Classical spins with off-diagonal and single-ion terms on the checkerboard lattice, with J₁, Γ₁, J₂ and A

The infinite checkerboard lattice consists of the integer points (x, y) with x + y odd, with metric R² = x² + y². Only symmetries that also keep the grid of points with x and y both even count. Each site has a classical unit vector S in three dimensions, and each pair of class 1 has the energy J₁ S·S′ − Γ₁ n_αn_β(S_αS′_β + S_βS′_α) and each pair of class 2 has the energy J₂ S·S′. For the separation (x, y) from S to S′, n is the shortest integer vector along (x, y, 0), and α, β are the axes on which n is not zero. Each site adds A S_z².

class | R² | example | pairs per site
1 | 2 | (1,0) to (0,1) | 2
2 | 4 | (−1,0) to (1,0) | 1

Bound the ground-state energy per site, E₀, for (J₁, Γ₁, J₂, A) = (−3, 2, 2, −3), (−5, 2, 3, 1), (2, −1, 2, −3) and (1, 5, −1, 3).

Lower bounds given as decimals are rounded down. Gaps come from the printed bounds.

The Luttinger–Tisza method relaxes |S| = 1 on every site to ⟨|S|²⟩ = 1 on average. The energy is then a quadratic form in Fourier modes, so E₀ ≥ min λ(k), where λ is the lowest eigenvalue of Λ = ½ Σ M e^(ik·r), summed over the separations r from one sublattice to another, with M the matrix of a bond S·MS′ (and twice the single-ion matrix at r = 0). Here k·r = ux + vy, and the sublattices are those of (0,1) and (1,0). The nonzero upper entries are
Λ(1x,1x) = Λ(1y,1y) = J₂ cos 2v
Λ(1x,2x) = Λ(1y,2y) = Λ(1z,2z) = 2J₁ cos u cos v
Λ(1x,2y) = Λ(1y,2x) = 2Γ₁ sin u sin v
Λ(1z,1z) = J₂ cos 2v + A
Λ(2x,2x) = Λ(2y,2y) = J₂ cos 2u
Λ(2z,2z) = J₂ cos 2u + A

Symmetric points of the zone, with some exact eigenvalues, are:
k₁ = (0°, 0°): J₂ − 2J₁ (×2), J₂ + A − 2J₁, 2J₁ + J₂ (×2), 2J₁ + J₂ + A
k₂ = (90°, 0°): −J₂ (×2), A − J₂, J₂ (×2), J₂ + A
k₃ = (90°, 90°): −2Γ₁ − J₂ (×2), A − J₂ (×2), 2Γ₁ − J₂ (×2)

For (−3, 2, 2, −3), the largest singular value of M is 5 in class 1 and 2 in class 2, and the single-ion term is at least −3, so term by term E₀ ≥ −2·5 − 2 − 3 = −15.
In floating point, λ = −7, −5, −6 at the symmetric points. The least found is −7, at k₁. A grid of N steps along each reciprocal period misses at most B(2π/N)²/8, where B sums bounds on Λ's second derivatives in those phases. With B = 9, the grids N = 8, 64, 8192 (refined only where needed, in interval arithmetic) each have the least λ = −7, and so prove E₀ ≥ −7.70, −7.011, −7.0001.
Parallel spins along (0,0,−1) have energies per site, coupling by coupling, of (−6, 0, 2, −3) and E = −7. So −7.0001 ≤ E₀ ≤ −7. Relative to the size of the upper bound, the gaps were 114% (terms) and 0.0014% (Luttinger–Tisza, all from the grid and rounding).

For (−5, 2, 3, 1), the largest singular value of M is 7 in class 1 and 3 in class 2, and the single-ion term is at least 0, so term by term E₀ ≥ −2·7 − 3 = −17.
Here λ = −7, −3, −7 at the symmetric points. The least found is −7, at k₁ and k₃. With B = 13, the grids N = 8, 64, 8192 each have the least λ = −7, and so prove E₀ ≥ −8.1, −7.016, −7.0001, in 10 s.
Parallel spins along (−1,0,0) have energies (−10, 0, 3, 0) and E = −7. So −7.0001 ≤ E₀ ≤ −7. The gaps were 143% (terms) and 0.0014% (Luttinger–Tisza, all from the grid and rounding).

For (2, −1, 2, −3), the largest singular value of M is 3 in class 1 and 2 in class 2, and the single-ion term is at least −3, so term by term E₀ ≥ −2·3 − 2 − 3 = −11.
Here λ = −5, −5, −5 at the symmetric points. The least found is −5, at every k sampled. With B = 7, the grids N = 8, 64, 512 each have the least λ = −5, and so prove E₀ ≥ −5.54, −5.0085, −5.0002, in 10 s.
Collinear spins with periods (2,0), (0,2), pointing along [0,0,−1] at (1,0); [0,0,1] at (0,1), have energies (−4, 0, 2, −3) and E = −5. So −5.0002 ≤ E₀ ≤ −5. The gaps were 120% (terms) and 0.0040% (Luttinger–Tisza, all from the grid and rounding).

For (1, 5, −1, 3), the largest singular value of M is 6 in class 1 and 1 in class 2, and the single-ion term is at least 0, so term by term E₀ ≥ −2·6 − 1 = −13.
Here λ = −3, −1, −9 at the symmetric points. The least found is −9, at k₃. With B = 8, the grids N = 8, 64, 8192 each have the least λ = −9, and so prove E₀ ≥ −9.62, −9.0097, −9.0001.
Coplanar spins with periods (2,2), (2,−2), pointing along [1,0,0] at (1,0); [0,−1,0] at (0,1); [−1,0,0] at (3,0); [0,1,0] at (2,1), have energies (0, −10, 1, 0) and E = −9. So −9.0001 ≤ E₀ ≤ −9. The gaps were 44% (terms) and 0.0011% (Luttinger–Tisza, all from the grid and rounding).